Is Seidl's plan optimal for four electrons with a softened Coulomb repulsion?

On a continuous line, the unit cells from x = 0 to 10 have constant densities ρ = A 0.2, B 0.3, C 0.4, D 0.5, E 0.6, F 0.6, G 0.5, H 0.4, J 0.3, K 0.2. Pairs at distance d repel with w = 1/√(d² + 4). V is the least mean repulsion of any plan, a joint distribution of the 4 positions with density ρ.

Bounds on V are rounded outwards (lower ones down, upper ones up), and percentages come from the printed numbers. Numbers after “at least” are rounded down, and those after “within” up, as is the constant κ.

With ∫xρ = 20 and ∫x²ρ ≈ 123.333, the mean d² of a pair is at most (2/3)(123.333 − 400/4) ≈ 15.56, which would need a fixed centre of mass. As w is falling and convex in d², V ≥ 1.356.

The running totals of ρ are 0.2, 0.5, 0.9, 1.4, 2, 2.6, 3.1, 3.5, 3.8, 4. Seidl's plan puts particles where they reach t, t + 1, t + 2 and t + 3, for t uniform in (0, 1), moving linearly through
t | positions | repulsion, at the unrounded positions
0 | 0, 3.2, 5, 6.8 | 1.578
0.1 | 0.5, 3.4, 5.17, 7 | 1.614
0.2 | 1, 3.6, 5.33, 7.25 | 1.646
0.4 | 1.67, 4, 5.67, 7.75 | 1.671
0.5 | 2, 4.17, 5.83, 8 | 1.683
0.6 | 2.25, 4.33, 6, 8.33 | 1.671
0.8 | 2.75, 4.67, 6.4, 9 | 1.646
0.9 | 3, 4.83, 6.6, 9.5 | 1.614
1 | 3.2, 5, 6.8, 10 | 1.578
Integrating over t gives V ≤ 1.643607. The plan would be optimal if w were convex in d, but w is concave below d ≈ 1.41. The tangent at d = 2.55 stays under w down to 0, and using it on that stretch makes w convex and gives V ≥ 1.630533. The two differ because neighbours come within 1.67.

A plan on cell centres becomes a continuous one, with the same distances, when all particles slide together across their cells. This one gives V ≤ 1.660:
probability | cells | d | repulsion, rounded
0.1 | ADFG | 3, 5, 6, 2, 3, 1 | 0.27735 + 0.18570 + 0.15811 + 0.35355 + 0.27735 + 0.44721 = 1.69927
0.1 | ADFH | 3, 5, 7, 2, 4, 2 | 0.27735 + 0.18570 + 0.13736 + 0.35355 + 0.22361 + 0.35355 = 1.53112
0.2 | BDFH | 2, 4, 6, 2, 4, 2 | 0.35355 + 0.22361 + 0.15811 + 0.35355 + 0.22361 + 0.35355 = 1.66598
0.1 | BEFH | 3, 4, 6, 1, 3, 2 | 0.27735 + 0.22361 + 0.15811 + 0.44721 + 0.27735 + 0.35355 = 1.73718
0.1 | CEFJ | 2, 3, 6, 1, 4, 3 | 0.35355 + 0.27735 + 0.15811 + 0.44721 + 0.22361 + 0.27735 = 1.73718
0.2 | CEGJ | 2, 4, 6, 2, 4, 2 | 0.35355 + 0.22361 + 0.15811 + 0.35355 + 0.22361 + 0.35355 = 1.66598
0.1 | CEGK | 2, 4, 7, 2, 5, 3 | 0.35355 + 0.22361 + 0.13736 + 0.35355 + 0.18570 + 0.27735 = 1.53112
0.1 | DEGK | 1, 3, 6, 2, 5, 3 | 0.44721 + 0.27735 + 0.15811 + 0.35355 + 0.18570 + 0.27735 = 1.69927

For a lower bound, take any plan and round each coordinate up or down at random, independently and without bias, to a mesh of spacing h. That adds a variance of h²/6 on average, so if w″ ≤ κ the repulsion rises by at most κh²/6 for each pair, or κh² in all. Here w″ peaks at d² = 6, and κ = 0.0253 suffices. Whatever the plan, each cell's weight goes equally to its ends, giving node occupations m. So for any potential u on the nodes, the rounded plan costs at least the mesh bound, Σmu + min(repulsion − Σu), minimized over all their configurations. For h = 1, with an optimal u rounded:
x = 0, 1, 2, 3, 4, 5, 6, 7, 8, 9, 10: m = 0.1, 0.25, 0.35, 0.45, 0.55, 0.6, 0.55, 0.45, 0.35, 0.25, 0.1; u = 0, 0.135, 0.27, 0.42, 0.492, 0.547, 0.509, 0.438, 0.27, 0.135, 0
Rounded down, Σmu is 1.5213 and the minimum is 0.1249, with particles at 2, 4, 6 and 8.

Finer meshes, with upper bounds from sliding plans across cells of side h (the best of which stands for V in gap/V), give
h | nodes | mesh bound | κh², rounded up | V ≥ | V ≤ | gap/V | time
1 | 11 | 1.646 | 0.026 | 1.620 | 1.660 | 2.4% | 0.01 s
1/2 | 21 | 1.6437 | 0.0064 | 1.6373 | 1.6488 | 0.70% | 0.02 s
1/4 | 41 | 1.64395 | 0.00159 | 1.64236 | 1.64463 | 0.14% | 0.1 s
1/8 | 81 | 1.64361 | 0.00040 | 1.64321 | 1.64392 | 0.043% | 1 s
1/16 | 161 | 1.643627 | 0.000099 | 1.643528 | 1.643672 | 0.0088% | 14 s

The best of these bounds are 1.643528 ≤ V ≤ 1.643607, so Seidl's plan is within 0.0049%, but not proved optimal. Changing the range in w = 1/√(d² + s), and taking the better of the mesh h = 1/8 and the bounds from Seidl's plan:
s | V ≥ | V ≤ | Seidl's plan | which is
0.25 | 2.0952 | 2.0953 | 2.0953 | optimal, as the tangent at d = 0.64 leaves w unchanged at all its distances
1 | 1.9661 | 1.9662 | 1.9662 | optimal, as the tangent at d = 1.28 leaves w unchanged at all its distances
9 | 1.3615 | 1.3619 | 1.3653 | too high by at least 0.24%
36 | 0.85885 | 0.85893 | 0.86397 | too high by at least 0.58%